Proving Temple's hypothesis for ¹A₁, ³B₂ and ¹B₂ in He₂H₃⁵⁺ (regular pentagon, R = 1.5 bohr)

Two electrons move in the continuum around fixed nuclei: He(1), H(1), He(2), H(2) and H(3) go round a regular pentagon of side R, where R = 1.5. In atomic units Ĥ = h₁ + h₂ + 1/r₁₂, with h = −∇²/2 − 2/r_He(1) − 1/r_H(1) − 2/r_He(2) − 1/r_H(2) − 1/r_H(3). Energies omit the nuclear repulsion, 1/1.5 + 4·2/1.5 + 2·1/2.427 + 2·2/2.427 + 4/2.427 ≈ 10.120. The point group is C2v, with He(1) at (0, 1.21, 0.28), H(1) at (0, 0, 1.16) and H(2) at (0, −0.75, −1.14) and the others placed by symmetry. In each of the sectors ¹A₁ (totally symmetric), ³B₂ (transforming like y) and ¹B₂, the levels are E₀ ≤ E₁ ≤ …, with each multiplet counted once. How much repulsion must a bound on E₁ keep for Temple's inequality to bound E₀?

Bounds are rounded outwards (lower ones and ρ down, upper ones up). Gaps and widths come from the printed numbers, and the gaps are rounded up.

For a normalized ψ of K symmetrized correlated Gaussians, λ = ⟨Ĥ⟩ is an upper bound and r = (Ĥ − λ)ψ is the residual. If λ < ρ ≤ E₁, then (Ĥ − E₀)(Ĥ − ρ) ≥ 0, which gives Temple's E₀ ≥ λ − ‖r‖²/(ρ − λ). Even with half its kinetic energy, h is certified to stay above −7.7. So with T the electrons' kinetic energy and any s > 0, Ĥ + c ≥ (T + s)/2 for c = 15.4 + s/2. Dividing the product by Ĥ + c discounts the residual's short wavelengths, and gives the weighted bound E₀ ≥ λ − μ(ρ + c)/(ρ − λ) for a certified μ ≥ 2⟨r|(T + s)⁻¹|r⟩. Both norms are rounded up far enough to cover the rounding of λ.

The states of h below −1.18 are counted by the eigenvalues above 1 of its Birman–Schwinger kernel. Expanding that in 1925 Sturmians, with a bound on the rest, shows that eigenvalue number 28 is at most 0.975, so there are only 27: 11×a₁ + 7×b₂ + 6×b₁ + 3×a₂. Gaussian orbitals |i⟩ approximate those, and 2×b₂ + 3×a₁ + a₂ + b₁ more allow for correlation. Bounds on their residuals prove h ≥ Σ eᵢ|i⟩⟨i| − 1.18(1 − P), where P projects on all 34. These are the main ones used below, with their radius about the centre of charge, their mean inverse distance from each kind of centre (which shows where they sit) and their e:

orbital | √⟨r²⟩ | ⟨1/r_He(1)⟩ | ⟨1/r_H(1)⟩ | ⟨1/r_H(2)⟩ | e
1a₁ | 1.27 | 1.09 | 0.80 | 0.62 | −4.855
1b₂ | 1.42 | 1.28 | 0.66 | 0.57 | −4.480
2a₁ | 1.53 | 0.61 | 0.70 | 0.95 | −3.548
3a₁ | 1.56 | 0.89 | 1.08 | 0.52 | −3.132
2b₂ | 1.8 | 0.61 | 0.48 | 0.91 | −2.729
3b₂ | 2.7 | 0.53 | 0.44 | 0.38 | −2.038
6a₁ | 2.9 | 0.39 | 0.47 | 0.45 | −1.833

Without repulsion a configuration has its bare energy, the sum of its e. A state with an electron outside P is only known to lie above −4.855 − 1.18 = −6.035, a ceiling on every bound from these orbitals. Bazley's projection restores part of the repulsion: by Cauchy–Schwarz, 1/r₁₂ is at least the operator that is (Q r₁₂ Q)⁻¹ on a set Q of configurations and 0 elsewhere, so that replacement lowers every level. A bound is set either by an eigenvalue of the matrix inside Q or by something left outside. Q starts from the lowest two configurations. Each later step adds the lowest one outside if that holds the bound down, and otherwise the one that gains most at that step. The first few give a certificate: with their bare energies D on a diagonal and a rounded matrix M ≥ Q r₁₂ Q, completing squares in D + M⁻¹ − x leaves as many negative ones as there are eigenvalues below x. That is done with the exact M⁻¹ and shown rounded, without terms under 0.0005, and rounding M and x can leave it a little below the table's row for the same configurations. The conclusions use each table's last row, and not these short certificates. Each table also shows how far below λ the two bounds on E₀ fall with that ρ, rounded up.

¹A₁ has 14·15/2 (a₁⊗a₁) + 9·10/2 (b₂⊗b₂) + 7·8/2 (b₁⊗b₁) + 4·5/2 (a₂⊗a₂) = 188 configurations. With K = 256 (62 s), λ = −9.018340, ‖r‖² = 0.111, s = 2, c = 16.4 and μ = 1.31×10⁻⁵.

added to Q | its bare energy | ρ set by | ρ | ρ − λ | Temple gap | weighted gap
nothing |  | (1b₂)² | −8.960 | 0.058340 | 1.91 | 0.001671
(1a₁)² | −4.855 − 4.855 = −9.710 | (1b₂)² | −8.960 | 0.058340 | 1.91 | 0.001671
(1b₂)² | −4.480 − 4.480 = −8.960 | 1a₁ 2a₁ | −8.403 | 0.615340 | 0.181 | 0.000171
1a₁ 2a₁ | −4.855 − 3.548 = −8.403 | Q's matrix | −8.251 | 0.767340 | 0.145 | 0.000140
1a₁ 3a₁ | −4.855 − 3.132 = −7.987 | Q's matrix | −8.236 | 0.782340 | 0.142 | 0.000137
1b₂ 3b₂ | −4.480 − 2.038 = −6.518 | Q's matrix | −8.224 | 0.794340 | 0.140 | 0.000135
(3a₁)² | −3.132 − 3.132 = −6.264 | Q's matrix | −8.212 | 0.806340 | 0.138 | 0.000134
all 188 |  | Q's matrix | −8.163 | 0.855340 | 0.130 | 0.000127

Dropping the repulsion already gives ρ > λ. For the first three, with x = −8.252:

rows of M | rows of M⁻¹, to four decimals | diagonal of D + M⁻¹ − x
1.614  −0.568  −0.069 | 0.7020  0.2294  0.0398 | −0.7560
−0.568  1.754  −0.092 | 0.2294  0.6467  0.0431 | −0.0613
−0.069  −0.092  1.746 | 0.0398  0.0431  0.5766 | 0.4256

The quadratic form is about −0.756(v₁ − 0.303v₂ − 0.053v₃)² + 0.428(v₃ + 0.129v₂)² + 0.0012v₂². Outside Q nothing is below 1a₁ 3a₁ at −7.987, so E₁ ≥ −8.252, against the table's −8.251.

³B₂ has 14·9 (a₁⊗b₂) + 7·4 (b₁⊗a₂) = 154 configurations. With K = 256 (59 s), λ = −8.8549979, ‖r‖² = 0.0911, s = 2, c = 16.4 and μ = 5.29×10⁻⁶.

added to Q | its bare energy | ρ set by | ρ | ρ − λ | Temple gap | weighted gap
nothing |  | 1b₂ 2a₁ | −8.028 | 0.8269979 | 0.111 | 0.0000536
1a₁ 1b₂ | −4.855 − 4.480 = −9.335 | 1b₂ 2a₁ | −8.028 | 0.8269979 | 0.111 | 0.0000536
1b₂ 2a₁ | −4.480 − 3.548 = −8.028 | 1b₂ 3a₁ | −7.612 | 1.2429979 | 0.0733 | 0.0000375
1b₂ 3a₁ | −4.480 − 3.132 = −7.612 | 1a₁ 2b₂ | −7.584 | 1.2709979 | 0.0717 | 0.0000367
1a₁ 2b₂ | −4.855 − 2.729 = −7.584 | Q's matrix | −7.537 | 1.3179979 | 0.0692 | 0.0000356
3a₁ 2b₂ | −3.132 − 2.729 = −5.861 | Q's matrix | −7.529 | 1.3259979 | 0.0688 | 0.0000354
1b₂ 6a₁ | −4.480 − 1.833 = −6.313 | Q's matrix | −7.523 | 1.3319979 | 0.0684 | 0.0000353
all 154 |  | Q's matrix | −7.507 | 1.3479979 | 0.0676 | 0.0000349

Dropping the repulsion already gives ρ > λ. For the first three, with x = −7.539:

rows of M | rows of M⁻¹, to four decimals | diagonal of D + M⁻¹ − x
2.27  −0.01  −0.40 | 0.4557  −0.0007  0.0860 | −1.3403
−0.01  2.04  0.07 | −0.0007  0.4908  −0.0163 | 0.0018
−0.40  0.07  2.12 | 0.0860  −0.0163  0.4885 | 0.4155

The quadratic form is about −1.340(v₁ + 0.001v₂ − 0.064v₃)² + 0.421(v₃ − 0.039v₂)² + 0.0011v₂². Outside Q nothing is below 1a₁ 2b₂ at −7.584, so E₁ ≥ −7.584.

¹B₂ has 14·9 (a₁⊗b₂) + 7·4 (b₁⊗a₂) = 154 configurations. With K = 256 (62 s), λ = −8.268511, ‖r‖² = 0.135, s = 2, c = 16.4 and μ = 1.83×10⁻⁵.

added to Q | its bare energy | ρ set by | ρ | ρ − λ | Temple gap | weighted gap
nothing |  | 1b₂ 2a₁ | −8.028 | 0.240511 | 0.562 | 0.000638
1a₁ 1b₂ | −4.855 − 4.480 = −9.335 | 1b₂ 2a₁ | −8.028 | 0.240511 | 0.562 | 0.000638
1b₂ 2a₁ | −4.480 − 3.548 = −8.028 | 1b₂ 3a₁ | −7.612 | 0.656511 | 0.206 | 0.000245
1b₂ 3a₁ | −4.480 − 3.132 = −7.612 | 1a₁ 2b₂ | −7.584 | 0.684511 | 0.198 | 0.000236
1a₁ 2b₂ | −4.855 − 2.729 = −7.584 | Q's matrix | −7.523 | 0.745511 | 0.182 | 0.000218
1b₂ 6a₁ | −4.480 − 1.833 = −6.313 | Q's matrix | −7.518 | 0.750511 | 0.180 | 0.000217
2a₁ 3b₂ | −3.548 − 2.038 = −5.586 | Q's matrix | −7.515 | 0.753511 | 0.180 | 0.000216
all 154 |  | Q's matrix | −7.499 | 0.769511 | 0.176 | 0.000212

Dropping the repulsion already gives ρ > λ. For the first three, with x = −7.519:

rows of M | rows of M⁻¹, to four decimals | diagonal of D + M⁻¹ − x
1.129  −0.119  −0.303 | 0.9379  0.0565  0.1721 | −0.8781
−0.119  1.986  −0.004 | 0.0565  0.5069  0.0116 | −0.0021
−0.303  −0.004  1.653 | 0.1721  0.0116  0.6365 | 0.5435

The quadratic form is about −0.878(v₁ − 0.064v₂ − 0.196v₃)² + 0.577(v₃ + 0.039v₂)² + 0.0007v₂². Outside Q nothing is below 1a₁ 2b₂ at −7.584, so E₁ ≥ −7.584.

Below, E₀ is enclosed by λ and the smallest gap. Separate Ritz calculations bound E₁ from above. The width of E₀'s enclosure is given relative to the ionization energy (the ion's ground energy, from a separate trial function, less this level's upper bound: −4.852 + 9.018 = 4.166 for ¹A₁, −4.852 + 8.854 = 4.002 for ³B₂, −4.852 + 8.268 = 3.416 for ¹B₂).

sector | leading configurations of E₀ → E₁ (uncertified) | E₀ | width | E₁ | E₁ − E₀
¹A₁ | (1a₁)² (87%) → (1b₂)² (76%) | [−9.018467, −9.018340] | 0.0030% | [−8.163, −8.092] | [0.855, 0.927]
³B₂ | 1a₁ 1b₂ (over 99%) → 1b₂ 2a₁ (96%) | [−8.8550328, −8.8549979] | 0.00087% | [−7.507, −7.488] | [1.347, 1.368]
¹B₂ | 1a₁ 1b₂ (93%) → 1b₂ 2a₁ (86%) | [−8.268723, −8.268511] | 0.0062% | [−7.499, −7.476] | [0.769, 0.793]

The second Ritz value of ψ's Gaussians, −7.484 in ³B₂ and −7.450 in ¹B₂, is above E₁ and would be a false ρ. The lowest triplet is ³B₂, as the same methods give ³A₁ ≥ −7.886, ³B₁ ≥ −7.197 and ³A₂ ≥ −6.837.